Order of two Bloch levels at Γ in a tetragonal lattice with space group P4₁2₁2

A particle in the infinite continuum has H = −∇² + V, with

V = 0.4 C₁ − 0.4 C₂
C₁ = sin x cos z + sin x sin z + sin y cos z − sin y sin z
C₂ = sin(x + y) cos z − sin(x − y) sin z

The coordinates are the phases bᵢ·r of the cell's reciprocal basis, so ∇² = ∂x² + ∂y² + 1.5∂z², with energies in units of ħ²b₁²/2m. Reciprocal vectors G = (h, j, l) have integer entries, and |G|² = h² + j² + 1.5l².

At Bloch vector k = (0, 0, 0), sector A is odd under (x, y, z) → (−x + π, y + π, −z + π/2) and (y, x, −z). Sector B is odd under (−x, −y, z + π) and (−x + π, y + π, −z + π/2). Bound their lowest levels, E_A and E_B, and Δ = E_B − E_A.

Bounds are rounded outwards (lower ones down, upper ones up). Percentages, and bounds on Δ for this V, come from the printed numbers.

Term by term V ≥ −(0.4×4 + 0.4×2) = −2.4, and subdividing the cell proves V ≥ v = −1.04.

Sector A has symmetrized waves of kinetic energy 1, 2.5, 3.5, …, of which eleven are needed.

function | kinetic energy t | mean square
f₁ = cos x − cos y | 1 | 1
f₂ = sin x cos z − sin x sin z − sin y cos z − sin y sin z | 2.5 | 1
f₃ = sin(x + y) sin z + sin(x − y) cos z | 3.5 | 1/2
f₄ = cos 2x cos y − cos x cos 2y | 5 | 1/2
f₅ = sin 2x cos z + sin 2x sin z − sin 2y cos z + sin 2y sin z | 5.5 | 1
f₆ = sin(2x + y) cos z − sin(2x − y) sin z − sin(x + 2y) cos z + sin(x − 2y) sin z | 6.5 | 1
f₇ = cos x sin 2z + cos y sin 2z | 7 | 1/2
f₈ = cos 2x cos 2z − cos 2y cos 2z | 10 | 1/2
f₉ = sin 2x sin y cos 2z − sin x sin 2y cos 2z | 11 | 1/4
f₁₀ = cos 2x cos y sin 2z + cos x cos 2y sin 2z | 11 | 1/4
f₁₁ = sin 2x sin 2y sin 2z | 14 | 1/8

C₁f₁ = −f₃ + (1/2) f₅
C₂f₁ = −(1/2) f₂ + (1/2) f₆
Vf₁ = 0.2 f₂ − 0.4 f₃ + 0.2 f₅ − 0.2 f₆
C₁f₃ = −(1/2) f₁ − (1/2) f₄ + (1/2) f₇ − (1/2) f₉ − (1/2) f₁₀
C₂f₃ = −(1/2) f₈ + (1/2) f₁₁
Vf₃ = −0.2 f₁ − 0.2 f₄ + 0.2 f₇ + 0.2 f₈ − 0.2 f₉ − 0.2 f₁₀ − 0.2 f₁₁

So f₁ has energy θ = 1, and squared couplings (after normalization) w₂ = 0.2² = 0.04, w₃ = 0.4²/2 = 0.08, w₅ = 0.2² = 0.04 and w₆ = 0.2² = 0.04. Orthogonal to f₁ and f₃, H ≥ t + v ≥ 2.5 − 1.04 = 1.46. So E = 0.88 is a lower bound if the Schur complement of H − E on f₁ and f₃ is nonnegative. Each other function lowers that by at most the product of its couplings over t + v − E, which leaves [[a, b], [b, c]], with
a = 0.12 − 0.04/0.58 − 0.04/3.58 − 0.04/4.58 ≥ 0.0311
c = 1.31 − 0.02/3.08 − 0.02/5.08 − 0.02/8.08 − 0.02/9.08 − 0.005/12.08 ≥ 1.2944
b = −0.2
As a > 0 and ac ≥ b², E_A ≥ 0.88. From above, f₁ + u f₃ has energy (1 − 0.4 u + 1.75 u²)/(1 + 0.5 u²), and u = 0.16 gives E_A ≤ 0.969.

Sector B starts at t = 1, 1.5, 2, …, of which twelve are needed.

function | t | mean square
g₁ = sin y | 1 | 1/2
g₂ = cos z − sin z | 1.5 | 1
g₃ = sin x cos y | 2 | 1/4
g₄ = cos x cos z + cos x sin z | 2.5 | 1/2
g₅ = cos(x + y) cos z − cos(x − y) sin z | 3.5 | 1/2
g₆ = cos(x + y) sin z − cos(x − y) cos z | 3.5 | 1/2
g₇ = cos 2y cos z − cos 2y sin z | 5.5 | 1/2
g₈ = cos(x + 2y) cos z + cos(x − 2y) sin z | 6.5 | 1/2
g₉ = sin x cos 2z | 7 | 1/4
g₁₀ = sin y sin 2z | 7 | 1/4
g₁₁ = sin x cos y sin 2z | 8 | 1/8
g₁₂ = cos x sin y cos 2z | 8 | 1/8

C₁g₁ = (1/2) g₂ − (1/2) g₅ − (1/2) g₆ − (1/2) g₇
C₂g₁ = (1/2) g₄ − (1/2) g₈
Vg₁ = 0.2 g₂ − 0.2 g₄ − 0.2 g₅ − 0.2 g₆ − 0.2 g₇ + 0.2 g₈
C₁g₂ = g₁ + g₉ − g₁₀
C₂g₂ = g₃ − g₁₁ + g₁₂
Vg₂ = 0.4 g₁ − 0.4 g₃ + 0.4 g₉ − 0.4 g₁₀ + 0.4 g₁₁ − 0.4 g₁₂

Here θ = 1, and w₂ = 0.2²×2 = 0.08, w₄ = 0.2² = 0.04, w₅ = 0.2² = 0.04, w₆ = 0.2² = 0.04, w₇ = 0.2² = 0.04 and w₈ = 0.2² = 0.04. Keeping g₁ and g₂, with E = 0.736 below 2 − 1.04:
a = 0.264 − 0.04/0.724 − 0.08/1.724 − 0.04/3.724 − 0.04/4.724 ≥ 0.1431
c = 1.528 − 0.08/0.224 − 0.16/5.224 − 0.08/6.224 ≥ 1.1273
b = 0.4
As a > 0 and ac ≥ b², E_B ≥ 0.736. From above, g₁ + u g₂ has energy (1 + 0.8 u + 3 u²)/(1 + 2 u²), and u = −0.32 gives E_B ≤ 0.873.

So far −0.233 ≤ Δ ≤ −0.007, which already puts B lower. Now let P project on a sector's n functions of least kinetic energy, listed above or not. Ritz's upper bound ignores the rest. Schur's lower bound keeps the couplings to them, but lowers V to −1.04 among them. Aronszajn's lowers W = V + 1.04 ≥ 0 to WP(PWP)⁻¹PW, and also bounds the second level, which Temple's inequality needs.

sector | n | Ritz (upper) | Schur | Aronszajn | Temple | (upper − best lower)/splitting | time
A | 1 | 1.00 | 0.86 | 0.87 | 0.63 | 107% | 3 ms
A | 3 | 0.944 | 0.922 | 0.923 | 0.889 | 17% | 4 ms
A | 7 | 0.92716 | 0.92660 | 0.92661 | 0.92452 | 0.45% | 3 ms
A | 16 | 0.926703 | 0.926668 | 0.926668 | 0.926428 | 0.029% | 5 ms
A | 36 | 0.92667076 | 0.92667066 | 0.92667066 | 0.92666947 | 8.2×10⁻⁵% | 7 ms
B | 1 | 1.00 | 0.32 | 0.39 | no bound | 502% | 3 ms
B | 3 | 0.867 | 0.759 | 0.771 | 0.491 | 79% | 4 ms
B | 7 | 0.822 | 0.801 | 0.802 | 0.690 | 16% | 3 ms
B | 16 | 0.8088 | 0.8044 | 0.8045 | 0.7738 | 3.5% | 6 ms
B | 38 | 0.805117 | 0.805082 | 0.805083 | 0.804488 | 0.028% | 6 ms
B | 87 | 0.80508536 | 0.80508530 | 0.80508530 | 0.80508378 | 4.9×10⁻⁵% | 18 ms

Hence −0.12158546 ≤ Δ ≤ −0.12158530, and B is lower. Among all the levels at this k (uncertified), E_A is band 5 and E_B is shared by bands 2 and 3.

First-order perturbation theory gives Δ = 0, missing the splitting. Second order gives 1 − 0.04/1.5 − 0.08/2.5 − 0.04/4.5 − 0.04/5.5 ≈ 0.9252 for A, which is provably too low, by about 1.2% of |Δ|. For B it gives 1 − 0.08/0.5 − 0.04/1.5 − 0.08/2.5 − 0.04/4.5 − 0.04/5.5 ≈ 0.7652, which is provably too low, by about 33% of |Δ|.

By Hellmann–Feynman, ⟨C⟩ is a level's slope in that term's amplitude. Every term has mean 0 in f₁ and g₁. The means in the converged states are uncertified, and the last column is proved.

term | mean in state A | in state B | Δ without the term
C₁ | −0.20 | −0.68 | [−0.000001, 0.000001]
C₂ | 0.16 | 0.16 | [−0.122, −0.121]